Casimir bounds for Mn₈ as a pair of butterflies linked at the bodies

All 8 sites are Mn²⁺ (s = 5/2). H = Σ J Sᵢ·Sⱼ over 12 bonds (model values, cm⁻¹):
J = 6 on 1–5, 2–6
J = 4 on 1–2, 1–3, 1–4, 2–3, 2–4, 5–6, 5–7, 5–8, 6–7, 6–8
Bound E₀, the lowest of its 1,679,616 energies, by splitting H into solvable pieces.

Bounds are rounded outwards (lower ones down, upper ones up). Gaps, the slack and its shares come from the printed numbers.

If H is a sum of pieces, E₀ is at least the sum of their lowest eigenvalues. S(A) sums the spins on the sites A, so S(A)² = Σ s(s+1) + 2Σ Sᵢ·Sⱼ. Two such spins of sizes a and b, coupled to c (written a ⊗ b → c), have S(A)·S(B) = [c(c+1) − a(a+1) − b(b+1)]/2. Images are under the 16 symmetries generated by (7 8), (3 4), (1 2)(5 6) and (1 5)(2 6)(3 7)(4 8).

Minimizing each bond, E₀ ≥ −10×4×(5/2)×(5/2 + 1) − 2×6×(5/2)×(5/2 + 1) = −455. That would need S₁·S(2,3,4,5) = −4×8.75 = −35, below its minimum −27.5.

A star is a site with some of its neighbours. A linear program shares the couplings among stars:
  2 S₁·S(2,3,4,5) ≥ −2×(5/2)×(10 + 1) = −55; likewise S₂·S(1,3,4,6), S₅·S(1,6,7,8) and S₆·S(2,5,7,8)
  S₁·S(3,4,5) ≥ −(5/2)×(15/2 + 1) = −21.25; likewise S₂·S(3,4,6), S₅·S(1,7,8) and S₆·S(2,7,8)
  S₁·S(3,4) ≥ −(5/2)×(5 + 1) = −15; likewise S₂·S(3,4), S₅·S(7,8) and S₆·S(7,8)
Pairs in several pieces get their full J: 2×2 = 4 on 1–2; 2 + 2×1 = 4 on 1–3; 2×2 + 2×1 = 6 on 1–5 (and pairs equivalent by symmetry). So E₀ ≥ −4×55 − 4×21.25 − 4×15 = −365. No weights do better: ⟨Sᵢ·Sⱼ⟩ = −6.25 on 1–2, 1–5, 2–6, 5–6; −7.5 on 1–3, 1–4, 2–3, 2–4, 5–7, 5–8, 6–7, 6–8 obeys all such inequalities at this energy. But it makes S(1,2,3)² = 26.25 + 2×(−6.25 − 2×7.5) = −16.25, below its minimum 0.75.

Adding triangles:
  S₁·S(3,4,5) ≥ −(5/2)×(15/2 + 1) = −21.25; likewise S₂·S(3,4,6), S₅·S(1,7,8) and S₆·S(2,7,8)
  S₁·S(3,5) ≥ −(5/2)×(5 + 1) = −15 [8 images]
  S(1,2,3)² ≥ (1/2)×(3/2) = 0.75; likewise S(1,2,4)², S(5,6,7)² and S(5,6,8)²
Pairs in several pieces get their full J: 2×2 = 4 on 1–2; 2 + 2×1 = 4 on 1–3; 6×1 = 6 on 1–5 (and pairs equivalent by symmetry). Subtract the squares' s(s+1) terms, 12×8.75 = 105. So E₀ ≥ −4×21.25 − 8×15 + 4×0.75 − 105 = −307. Bicliques such as S(1,2)·S(3,4) gain nothing.

S(A)², S(B)² and S(A)·S(B) commute, so mixed pieces are solvable too, bonded or not:
  (12/5) S₁·S(2,3,4,5) + (1/2) S(2,3,4,5)² is least at 5/2 ⊗ 6 → 7/2: (12/5)×(−35/2) + (1/2)×42 = −21 [4 images]
  −(7/20) S₁·S(2,6,7) + (1/8) S(2,6,7)² is least at 5/2 ⊗ 7/2 → 6: −(7/20)×(35/4) + (1/8)×(63/4) = −35/32 [8 images]
  (1/10) S₁·S(3,4,5) ≥ −(1/10)×(5/2)×(15/2 + 1) = −17/8; likewise S₂·S(3,4,6), S₅·S(1,7,8) and S₆·S(2,7,8)
  −(3/10) S₁·S(6,7,8) + (1/8) S(6,7,8)² is least at 5/2 ⊗ 5/2 → 5: −(3/10)×(25/4) + (1/8)×(35/4) = −25/32 [4 images]
  −(3/5) S₃·S(5,6) + (3/20) S(5,6)² is least at 5/2 ⊗ 5 → 15/2: −(3/5)×(25/2) + (3/20)×30 = −3 [4 images]
  −(5/2) S₃·S₄ ≥ −(5/2)×(5/2)×(5/2) = −125/8; likewise S₇·S₈
Pairs in several pieces get their full J: 2×12/5 + 2×3/10 − 4×7/20 = 4 on 1–2; 12/5 + 1 + 2×1/4 + 1/10 = 4 on 1–3; 2×12/5 + 4×1/4 + 2×1/10 = 6 on 1–5; 2×1 − 2×3/10 − 4×7/20 = 0 on 1–6; 1 + 1/4 − 3/10 − 7/20 − 3/5 = 0 on 1–7; 2×1 + 2×1/4 − 5/2 = 0 on 3–4 (and pairs equivalent by symmetry). Subtract the squares' s(s+1) terms, (137/10)×(35/4) = 959/8. So E₀ ≥ −4×21 − 8×35/32 − 4×17/8 − 4×25/32 − 4×3 − 2×125/8 − 959/8 = −535/2.

Any state's mean energy bounds E₀ from above. A collinear state with 3, 4, 5, 6 down frustrates 1–2, 5–6 and gives −2×37.5 − 8×25 + 2×25 = −225. In a coupled state Sᵢ acts as gᵢS(A) (projection theorem), with g = 1 at first. Joining A to B adds the energy K times the product S(A)·S(B), where K = Σ J gᵢgⱼ over the bonds between them:
  Align S(2,7,8) to 15/2: g = 1/3.
  Align S(3,4,5) to 15/2: g = 1/3.
  S(2,7,8) with S₆, 15/2 ⊗ 5/2 → 5: product (30 − 63.75 − 8.75)/2 = −21.25, K = 6×(1/3) + 2×4×(1/3) = 14/3, energy −595/6; g scales by (63.75 − 21.25)/30 = 17/12 and −5/12.
  S₁ with S(2,6,7,8), 5/2 ⊗ 5 → 15/2: product (63.75 − 8.75 − 30)/2 = 12.5, K = 4×(17/36) = 17/9, energy 425/18; g scales by (8.75 + 12.5)/63.75 = 1/3 and 2/3.
  S(1,2,6,7,8) with S(3,4,5), 15/2 ⊗ 15/2 → 0: product (0 − 63.75 − 63.75)/2 = −63.75, K = 2×4×(1/3)×(1/3) + 6×(1/3)×(1/3) + 4×4×(17/54)×(1/3) + 4×(−5/18)×(1/3) = 232/81, energy −4930/27.
So E₀ ≤ −595/6 + 425/18 − 4930/27 = −6970/27, with S = 0.

method | certified E₀ | relative gap to −264.13
12 bonds | ≥ −455.00 | 72%
+ 48 stars | ≥ −365.00 | 38%
+ 4 triangles | ≥ −307.00 | 16%
+ 3 bicliques | ≥ −307.00 | 16%
26 pieces as above | ≥ −267.50 | 1.3%
best mixed pieces found (<0.1 s) | ≥ −267.13 | 1.1%
SDP, ⟨O†O⟩ ≥ 0 for O linear in the spins (7 moments, <0.1 s) | ≥ −315.01 | 19%
SDP, O quadratic (67 moments, <0.1 s) | ≥ −264.76 | 0.24%
collinear | ≤ −225.00 | 15%
coupled | ≤ −258.14 | 2.3%
matrix-product state (36 multiplets kept, S = 0, 0.5 s) | ≤ −264.13 | 0

Uncertified ⟨Sᵢ·Sⱼ⟩, averaged over images, in the matrix-product state (coupled state in brackets): 4.69 (5.90) on 1–2, −6.67 (−6.89) on 1–3, −7.34 (−7.08) on 1–5. The last split's slack, −264.13 + 267.5 = 3.37, divides among its pieces by how far their means in that state (from unrounded correlations) exceed their minima:
piece | mean | minimum | share with images
2.4 S₁·S(2,3,4,5) + 0.5 S(2,3,4,5)² | −20.745 | −21 | 30%
−0.35 S₁·S(2,6,7) + 0.125 S(2,6,7)² | −0.97 | −35/32 | 29%
−0.6 S₃·S(5,6) + 0.15 S(5,6)² | −2.832 | −3 | 20%
−0.3 S₁·S(6,7,8) + 0.125 S(6,7,8)² | −0.668 | −25/32 | 13%
0.1 S₁·S(3,4,5) | −2.069 | −2.125 | 7%
−2.5 S₃·S₄ | −15.625 | −15.625 | 0%
Rounding makes the shares total 99%.